Which of P, Q, G, T1 and T2 are needed: 8 electrons in 7 orbitals of the singlet C[N] with its C–N bond stretched to 1.90 Å

The singlet CH₃N (SMILES C[N]), with its C–N bond stretched from 1.35 to 1.90 Å. Its heavy atoms lie along y. Bond lengths in Å: C–H4 1.10. We keep 8 electrons in 7 atom-centred combinations of RHF/cc-pVDZ orbitals, and freeze the other 8. They are 1 = s(N), 2 = sp(C→H4), 3 = s(H4), 4 = sp(C→N), 5 = sp(N→C), 6 = px(N), 7 = pz(N).

H = Σ h_pq E_pq + ½ Σ (pq|rs)(E_pq E_rs − δ_qr E_ps), where E_pq = a_p†a_q + b_p†b_q, and a and b annihilate up and down electrons. Our bounds are for this finite model, defined by these rounded integrals, with h_pq = h_qp, (pq|rs) = (qp|rs) = (rs|pq) and all others zero. Repulsion integrals under 4 were replaced by their mean field. All energies are in millihartree.
h11 = −4102, h22 = −2806, h33 = −2231, h44 = −2952, h55 = −3933, h66 = −3696, h77 = −3775, h12 = 6, h13 = −8, h14 = −103, h15 = −269, h16 = −17, h23 = −406, h24 = −180, h25 = 11, h26 = −26, h34 = −44, h35 = −18, h36 = −3, h45 = −145, h46 = −10, h56 = −12
(11|11) = 722, (11|22) = 236, (11|33) = 188, (11|44) = 289, (11|55) = 649, (11|66) = 654, (11|77) = 679, (22|22) = 798, (22|33) = 494, (22|44) = 605, (22|55) = 297, (22|66) = 256, (22|77) = 256, (33|33) = 800, (33|44) = 362, (33|55) = 220, (33|66) = 202, (33|77) = 199, (44|44) = 682, (44|55) = 383, (44|66) = 313, (44|77) = 315, (55|55) = 788, (55|66) = 644, (55|77) = 666, (66|66) = 680, (66|77) = 632, (77|77) = 730
(15|15) = 100, (16|16) = 127, (17|17) = 132, (23|23) = 16, (24|24) = 59, (34|34) = 7, (45|45) = 11, (56|56) = 46, (57|57) = 47, (67|67) = 35
(11|14) = 18, (11|15) = −47, (11|24) = 15, (11|25) = −8, (11|34) = 9, (11|36) = 4, (11|45) = −20, (22|13) = −4, (22|14) = −22, (22|15) = 38, (22|16) = 5, (22|23) = 7, (22|24) = 17, (22|26) = −15, (22|45) = −14, (22|46) = 5, (22|56) = 4, (33|13) = −7, (33|14) = −10, (33|15) = 22, (33|16) = 11, (33|23) = 29, (33|24) = 7, (33|25) = 4, (33|26) = −8, (33|34) = −25, (33|35) = −4, (33|45) = −4, (33|46) = 6, (33|56) = 7, (44|14) = −20, (44|15) = 54, (44|23) = −16, (44|24) = 27, (44|34) = 15, (55|14) = 9, (55|15) = 70, (55|23) = −4, (55|24) = 23, (55|25) = −8, (55|34) = 12, (55|45) = −5, (66|14) = 10, (66|15) = 21, (66|24) = 17, (66|25) = −7, (66|34) = 10, (66|36) = 4, (66|45) = −11, (77|14) = 10, (77|15) = 20, (77|24) = 17, (77|25) = −7, (77|34) = 9, (77|45) = −14
(12|24) = −4, (14|15) = −10, (15|24) = 4, (15|45) = 11, (16|24) = 7, (16|56) = 31, (17|57) = 30, (23|34) = −4, (24|25) = −5, (24|45) = 5, (24|56) = 7

We want the energy E of the lowest singlet to within 0.7. In which order should the standard conditions be added, and which make others redundant? The variational 2-RDM (two-electron reduced density matrix) lower bound, or bootstrap, is a semidefinite program. Its unknowns are the one- and two-body moments (expectation values), and it minimizes ⟨H⟩ under conditions that the true state meets. The moments that it finds, the minimizer, need not be those of any state. They can be taken real, and averaged over spin rotations and the changes of orbitals' signs that leave H unchanged. They obey the sum rules ⟨N⟩ = 8, ⟨E_pq N⟩ = 8⟨E_pq⟩ and ⟨S²⟩ = 0, with ⟨b_p†a_q S₊⟩ = 0 since S₊ = Σ a_p†b_p annihilates a singlet. The usual conditions are ⟨O†O⟩ ≥ 0 for every O that removes two electrons (the P condition), adds two (Q) or moves one (G), and each splits into a singlet and a triplet block by the spin of O. We start with P alone. We leave aside doublet T2, which is by far the largest block. At each step we try several further conditions, and keep the cheapest that meets the target, or else the cheapest that gains at least two thirds as much as the best.

For orbital 1, say, α1 = a1†a1, β1 = b1†b1, α1′ = 1 − α1, n1 = E11, m1 = 2 − n1, q1 = n1 − 1, S1 is its spin, and z1 and s1 project on zero and single occupation. A configuration lists the number of electrons in each orbital. The upper bound comes from a trial state, here the lowest singlet eigenvector, at −17011.560. Its main configurations, with their weights rounded down, are 2111111 39.7%, 2201111 17.3%, 2110211 11.0%, 2021111 10.7%, 2112011 6.7%, 2200211 5.8%. Numbers are computed in floating point unless they are called proved. Proved bounds are rounded outwards. Unproved energies and gains can be off by 1 in their last digit, as we round them so that they add up. Working uses the printed numbers, an expectation value given without working uses the unrounded moments, and a 0 may be a small number rounded.

Step 1. P alone gives −22391.404, which leaves a gap of 5379.844. We show a few of the moments, rounded, in units of 10⁻³. We mostly pick ones that differ a lot from the trial state's, or that a test below depends on.
moment | meaning | trial state | minimizer
m1 | holes in s(N) | 6 | −1875
z1 | s(N) empty | 1 | −2874
m1q2 | holes in s(N) times excess electrons in sp(C→H4) | 0 | −10264
m1q3 | holes in s(N) times excess electrons in s(H4) | 1 | −4894
S1·S2 | spin correlation of s(N) and sp(C→H4) | 0 | −1832
E32 | an electron from sp(C→H4) to s(H4) | 971 | 1893
E41 | an electron from s(N) to sp(C→N) | −8 | 305
Against the trial state, the minimizer changes the terms of H that move no electrons by −4723.22. Among the others, it saves most on moving an electron from sp(C→H4) to s(H4) (−747.87).

To find the numbered tests, we scan thousands of simple inequalities at the minimizer, and pick a few that it breaks, favouring short ones with a large estimated gain.

(1) An odd number of electrons in s(N), sp(C→H4) and s(H4) leaves a net spin. With Y = m1 + q2 + q3 − 1 and T = S1 + S2 + S3, Y + 2Tz is odd, so its square is at least 1, and averaging over rotations gives 3Y² + 4T² ≥ 3.
⟨Y²⟩ = ⟨3 − m1 − 2 q2 − 2 q3 + 2 z1 − s2 − s3 + 2 m1q2 + 2 m1q3 + 2 q2q3⟩ = 3000 − (−1875) − 2(1490) − 2(456) + 2(−2874) − 2489 − 1455 + 2(−10264) + 2(−4894) + 2(−2943) = −44911
⟨T²⟩ = ⟨¾ s1 + ¾ s2 + ¾ s3 + 2 S1·S2 + 2 S1·S3 + 2 S2·S3⟩ = ¾(3872) + ¾(2489) + ¾(1455) + 2(−1832) + 2(−1037) + 2(1) = 126
⟨3Y² + 4T² − 3⟩ = 3(−44911) + 4(126) − 3000 = −137229, which is impossible. The trial state gives 46.

(2) This tests a diagonal element of Q on s(N), with u = a1†b1†.
⟨u†u⟩ = ⟨α1′β1′⟩ = −2874, which is impossible. The trial state gives 1.

Erdahl's T1 condition is ⟨O†O + OO†⟩ ≥ 0 for any sum O of products of three annihilators. The three-body terms cancel. T2 is like T1, but for products of a creator followed by two annihilators. Doublet or quartet limits O to that spin.
A condition's cost is its number of Lagrange multipliers: one for an equation or inequality, and r(r + 1)/2 for each spin block with r rows, which makes 3724 for P, Q and G. Its least eigenvalue is that of its matrix at the current minimizer, in the moments' units, with a row for each distinct product of operators. Its gain is the rise in the bound when we add it and solve again.
condition | cost | least eigenvalue | gain
singlet Q | 406 | −2981 | 4009.997
triplet Q | 231 | −998 | 3272.175
singlet G | 1225 | −11943 | 5294.462
triplet G | 1225 | −5971 | 3878.395
doublet T1 | 6328 | −2989 | 4457.455
quartet T1 | 630 | −1000 | 3031.356
quartet T2 | 10878 | −5971 | 4736.390
We keep singlet Q, and the gap falls to 1369.847.

Step 2.
moment | meaning | trial state | minimizer
q2q4 | excess electrons in sp(C→H4) times excess electrons in sp(C→N) | −33 | −1272
q3q4 | excess electrons in s(H4) times excess electrons in sp(C→N) | 29 | −1184
S1·S4 | spin correlation of s(N) and sp(C→N) | −2 | 701
S6·S7 | spin correlation of px(N) and pz(N) | −746 | 4
E51 | an electron from s(N) to sp(N→C) | 33 | 122

(3) X = q2 + q3 + 2 q4 takes integer values, so X² ≥ X.
⟨X⟩ = ⟨q2 + q3 + 2 q4⟩ = 367 + 206 + 2(184) = 941
⟨X²⟩ = ⟨6 − s2 − s3 − 4 s4 + 2 q2q3 + 4 q2q4 + 4 q3q4⟩ = 6000 − 632 − 791 − 4(791) + 2(−1280) + 4(−1272) + 4(−1184) = −10971
⟨½X(X − 1)⟩ = ½(−10971) − ½(941) = −5956, which is impossible. The trial state gives 704.

(4) This tests the amplitude for moving an electron from sp(C→N) to sp(N→C) with the Q operators u = b2†b4† and v = b2†b5†.
⟨u†u⟩ = ⟨β2′β4′⟩ = ⟨1 − β2 − β4 + β2β4⟩ = 1000 − 684 − 592 + 0 = −276, which is already impossible
⟨v†v⟩ = ⟨β2′β5′⟩ = ⟨1 − β2 − β5 + β2β5⟩ = 1000 − 684 − 453 + 106 = −31, which is already impossible
⟨u†v⟩ = ⟨−b5†b4 + b5†b4β2⟩ = −234 + (−1) = −235
For O = 2u + v, ⟨O†O⟩ = 4(−276) + (−31) + 4(−235) = −2075, which is impossible. The trial state gives 351.

condition | cost | least eigenvalue | gain
triplet Q | 231 | −533 | 404.539
singlet G | 1225 | −2351 | 1351.280
triplet G | 1225 | −735 | 344.143
doublet T1 | 6328 | −697 | 1339.346
quartet T1 | 630 | −951 | 1019.293
quartet T2 | 10878 | −1144 | 1294.489
We keep quartet T1, and the gap falls to 350.554.

Step 3.
moment | meaning | trial state | minimizer
q2q3 | excess electrons in sp(C→H4) times excess electrons in s(H4) | −412 | −955
q2q4 | excess electrons in sp(C→H4) times excess electrons in sp(C→N) | −33 | −873
S3·S7 | spin correlation of s(H4) and pz(N) | −8 | −670
S6·S7 | spin correlation of px(N) and pz(N) | −746 | 67
E51 | an electron from s(N) to sp(N→C) | 33 | 155

(5) This tests a diagonal element of T1 on sp(C→H4) and s(H4), with u = a2a3b3, writing (u,v) for ⟨u†v + vu†⟩.
(u,u) = ⟨α2α3β3 + α2′α3′β3′⟩ = ⟨1 − α2 − α3 − β3 + α2α3 + α2β3 + α3β3⟩ = 1000 − 504 − 499 − 499 + 12 + 13 + 4 = −473, which is impossible. The trial state gives 1.7.

(6) X = α2 + β2 + α3 + α4 + β4 − 2 takes integer values, so X(X − 1) ≥ 0.
⟨½X(X − 1)⟩ = ⟨3 − 2 α2 − 2 β2 − 2 α3 − 2 α4 − 2 β4 + α2β2 + α2α3 + β2α3 + α2α4 + β2α4 + α2β4 + β2β4 + α3α4 + α3β4 + α4β4⟩ = 3000 − 2(504) − 2(504) − 2(499) − 2(499) − 2(499) + 10 + 12 + 13 + 31 + 35 + 35 + 31 + 459 + 248 + 65 = −1071, which is impossible. The trial state gives 142.

condition | cost | least eigenvalue | gain
triplet Q | 231 | −73 | 10.725
singlet G | 1225 | −1040 | 337.653
triplet G | 1225 | −293 | 12.299
doublet T1 | 6328 | −476 | 338.072
quartet T2 | 10878 | −605 | 309.624
The last addition has cut the gain of triplet Q from 404.539 to 10.725. We keep singlet G, and the gap falls to 12.901.

Step 4.
moment | meaning | trial state | minimizer
s6 | px(N) singly occupied | 994 | 38
q4q6 | excess electrons in sp(C→N) times excess electrons in px(N) | 2 | −89
S4·S5 | spin correlation of sp(C→N) and sp(N→C) | −511 | −531
S6·S7 | spin correlation of px(N) and pz(N) | −746 | −51
E71² | a pair from s(N) to pz(N) | 0 | −216
Against the trial state, the minimizer changes the terms of H that move no electrons by +30.62. Among the others, it saves most on moving a pair from s(N) to pz(N) (−28.55), then a pair from px(N) to pz(N) (−19.88).

(7) This tests the spins and occupations of sp(C→N), sp(N→C) and px(N) with the T1 operators u = a4a5b6, v = a4b5a6 and w = b4a5a6.
(u,u) = ⟨α4α5β6 + α4′α5′β6′⟩ = ⟨1 − α4 − α5 − β6 + α4α5 + α4β6 + α5β6⟩ = −18, which is already impossible
(v,v) = ⟨α4β5α6 + α4′β5′α6′⟩ = ⟨1 − α4 − β5 − α6 + α4β5 + α4α6 + β5α6⟩ = 345
(w,w) = ⟨β4α5α6 + β4′α5′α6′⟩ = ⟨1 − β4 − α5 − α6 + β4α5 + β4α6 + α5α6⟩ = 347
(u,v) = ⟨−a5†b6†b5a6⟩ = 12
(u,w) = ⟨−a4†b6†b4a6⟩ = 9
(v,w) = ⟨−a4†b5†b4a5⟩ = −354
For O = 2u − v − w, (O,O) = 4(−18) + 345 + 347 − 4(12) − 4(9) + 2(−354) = −172, which is impossible. The trial state gives 13.7.

(8) X = α4 + α5 + β6 − β4 − β5 takes integer values, so X(X − 1) ≥ 0.
⟨½X(X − 1)⟩ = ⟨β4 + β5 − α4β4 + α4α5 − β4α5 − α4β5 + β4β5 + α4β6 − β4β6 − α5β5 + α5β6 − β5β6⟩ = 455 + 545 − 111 + 2 − 356 − 356 + 2 + 373 − 382 − 224 + 452 − 463 = −63, which is impossible. The trial state gives 3.9.

condition | cost | least eigenvalue | gain
triplet Q | 231 | −1.1 | 0.405
triplet G | 1225 | −46 | 8.534
doublet T1 | 6328 | −41 | 9.444
quartet T2 | 10878 | −53 | 11.113
We keep triplet G, and the gap falls to 4.367.

Step 5. The unit is now 10⁻⁴.
moment | meaning | trial state | minimizer
s7 | pz(N) singly occupied | 10000 | 2104
q3q7 | excess electrons in s(H4) times excess electrons in pz(N) | 0 | 461
S2·S4 | spin correlation of sp(C→H4) and sp(C→N) | 130 | 243
S6·S7 | spin correlation of px(N) and pz(N) | −7457 | −1487
E76² | a pair from px(N) to pz(N) | 0 | −6480

(9) This tests the amplitude for moving an electron from s(H4) to px(N) with the T1 operators u = a2a3b4, v = a2b4a6 and w = b2a3a4.
(u,u) = ⟨α2α3β4 + α2′α3′β4′⟩ = ⟨1 − α2 − α3 − β4 + α2α3 + α2β4 + α3β4⟩ = 1
(v,v) = ⟨α2β4α6 + α2′β4′α6′⟩ = ⟨1 − α2 − β4 − α6 + α2β4 + α2α6 + β4α6⟩ = 2250
(w,w) = ⟨β2α3α4 + β2′α3′α4′⟩ = ⟨1 − β2 − α3 − α4 + β2α3 + β2α4 + α3α4⟩ = 2767
(u,v) = ⟨a6†a3 − a6†a3α2 − a6†a3β4⟩ = 115
(u,w) = ⟨−a2†b4†b2a4⟩ = 162
(v,w) = 0
For O = 19u − v − w, (O,O) = 361(1) + 2250 + 2767 − 38(115) − 38(162) + 2(0) = −5148, which is impossible. The trial state gives 2409.

(10) This tests the amplitude for moving an electron from s(H4) to px(N) with the T2 operators u = b7†a2a3, v = b7†a2a6 and w = b6†a2a7.
(u,u) = ⟨α2α3β7′ + α2′α3′β7⟩ = ⟨β7 + α2α3 − α2β7 − α3β7⟩ = 45
(v,v) = ⟨α2α6β7′ + α2′α6′β7⟩ = ⟨β7 + α2α6 − α2β7 − α6β7⟩ = 4207
(w,w) = ⟨α2β6′α7 + α2′β6α7′⟩ = ⟨β6 − α2β6 + α2α7 − β6α7⟩ = 3685
(u,v) = ⟨a6†a3α2 − a6†a3β7⟩ = −582
(u,w) = ⟨−a7†b7†b6a3⟩ = −502
(v,w) = ⟨−a7†b7†b6a6⟩ = 3240
For O = 20u + 2v + w, (O,O) = 400(45) + 4(4207) + 3685 + 80(−582) + 40(−502) + 4(3240) = −15167, which is impossible. The trial state gives 4112.

condition | cost | least eigenvalue | gain
triplet Q | 231 | −5.2 | 0.019
doublet T1 | 6328 | −106 | 2.621
quartet T2 | 10878 | −71 | 2.654
We keep doublet T1, and the gap falls to 1.746.

We stop here, at our limit of five steps.

The bound falls short of the target.

T2′ extends T2 by letting each of its two squares add its own single annihilators, on any of the same orbitals, to O.
We are left with singlet P, triplet P, singlet Q, quartet T1, singlet G, triplet G and doublet T1, which cost 10451 and leave 1.746. For comparison, P, Q and G leave 5.080, and all nine blocks leave 1.142. Adding all of T2′ to those, at a cost of 74781, would leave 0.141.

For the conditions that we kept, the Lagrange multipliers write H as a constant plus terms with nonnegative expectation values (a sum-of-squares certificate, too long to print). Rounding them and the trial state, checking in exact arithmetic and rounding the result outwards proves −17013.306 ≤ E ≤ −17011.559.
Evaluating the certificate in the trial state shows where the remaining gap is, rounded so as to add up: 0.015 in singlet P, 0.113 in singlet Q, 0.124 in quartet T1, 0.508 in singlet G, 0.332 in triplet G and 0.654 in doublet T1. The other condition has under 0.001.